Quantum free energy of a tilted Mexican hat at T = 1/3

With ħ and Boltzmann's constant 1, H = (p_x² + p_y²)/2 + V on the whole plane, and V = −x² + 2x − y² + (1/2)(x² + y²)². Bound F = −T ln Z, where Z = tr e^(−H/T).

Bounds are rounded outwards (lower ones down, upper ones up), and the gaps between them come from the printed numbers, unless stated otherwise.

Expanded, V = (1/2)x⁴ + x²y² + (1/2)y⁴ − x² − y² + 2x.

Take a Gaussian state centred at (−1, 0) with covariances [1/5, 0; 0, 1/3] in position and [24/19, 0; 0, 15/19] in momentum. By Wick, ⟨x⁴⟩ = 58/25, ⟨x²y²⟩ = 2/5, ⟨y⁴⟩ = 1/3, ⟨x²⟩ = 6/5 and ⟨y²⟩ = 1/3, so ⟨H⟩ = 39/38 + 29/25 + 2/5 + 1/6 − 6/5 − 1/3 − 2 = −1112/1425. The covariances' product has eigenvalues (n + ½)² = 24/95, 5/19, and those Bose occupations give the entropy S = Σ[(n + 1)ln(n + 1) − n ln n] ≈ 0.0877. Any state has ⟨H⟩ − TS ≥ F (Gibbs–Bogoliubov), so F ≤ −0.8095.

Oscillator states |n,m⟩ of frequencies 5/2 and 3/2 about (−1, 0) have ⟨H⟩ = (3/25)n² + (4/15)nm + (1/3)m² + (691/300)n + (73/60)m − 121/150, whose lowest values are −0.807, 0.743, 1.617, 2.960, 3.433, 4.280. By Peierls's inequality their Boltzmann factors sum to at most Z, so all those with n, m ≤ 17 together give F ≤ −0.8100.

From below, V = (8/9)x² + (8/9)y² + 2x − 289/162 + P with P = (1/2)(x² + y² − 17/9)² ≥ 0. Dropping P lowers every level, and leaves a harmonic well with floor −1885/648 at (−9/8, 0) and ω² = 16/9, 16/9. The floor plus Σ T ln(2 sinh(ω/2T)), about −2.9090 + 0.6605 + 0.6605, gives F ≥ −1.5880.

Golden–Thompson, tr e^(A+B) ≤ tr e^A e^B, puts F above its classical value: Z ≤ (T/2π) ∫e^(−V/T). The first factor is 0.05305, and interval arithmetic puts the integral at most 3222.3, so F ≥ −1.7138.

Jensen's inequality for paths about their centroid (Feynman–Hibbs) smears V with variance 1/(12T) = 1/4 into (1/2)x⁴ + x²y² + (1/2)y⁴ + 2x − 1/4. The same formula then bounds Z from below, with an integral of at least 117.2, so F ≤ −0.6091.

Another split, picked for its gap in a larger basis, is V = (5/2)x² + (5/2)y² + 2x − 49/8 + P with P = (1/2)(x² + y² − 7/2)². Now keep P, and let Π project on the harmonic well's states of few quanta. The levels of ΠHΠ bound F from above. Replacing P by the smaller PΠ(ΠPΠ)⁻¹ΠP (Bazley–Fox) bounds it from below, and changes only finitely many harmonic levels, so the rest sum exactly. Gaps are relative to the estimated mean energy above V's minimum, Δ ≈ 2.02.
quanta | states | F ≥ | F ≤ | gap/Δ | time
1 | 3 | −1.240 | −0.419 | 41% | <0.01 s
2 | 6 | −0.910 | −0.812 | 4.9% | <0.01 s
4 | 15 | −0.884 | −0.866 | 0.89% | <0.01 s
6 | 28 | −0.87969 | −0.87877 | 0.046% | <0.01 s
8 | 45 | −0.87959 | −0.87925 | 0.017% | <0.01 s
12 | 91 | −0.8795430 | −0.8795392 | 0.00019% | 0.02 s
16 | 153 | −0.8795426 | −0.8795423 | 1.5×10⁻⁵% | 0.06 s
With 15 states the first levels lie in [−0.88, −0.86], [0.50, 0.53], [1.09, 1.13], [2.31, 2.36], [2.37, 2.45], [2.84, 2.95]. With the first split, 45 states would leave an unrounded gap of 0.13% of Δ.

These are the bounds on F over a range of temperatures, with each simple method's parameters chosen anew.
T | harmonic: F ≥ | classical: F ≥ | 153 states | Gaussian: F ≤ | Peierls: F ≤ | Hibbs: F ≤
2/3 | −1.757 | −1.505 | [−0.994, −0.993] | −0.886 | −0.888 | −0.928
1/3 | −1.588 | −1.714 | [−0.880, −0.879] | −0.809 | −0.810 | −0.609
1/6 | −1.575 | −2.057 | [−0.874, −0.873] | −0.806 | −0.808 | 0.029
1/12 | −1.575 | −2.345 | [−0.874, −0.873] | −0.806 | −0.808 | 2.242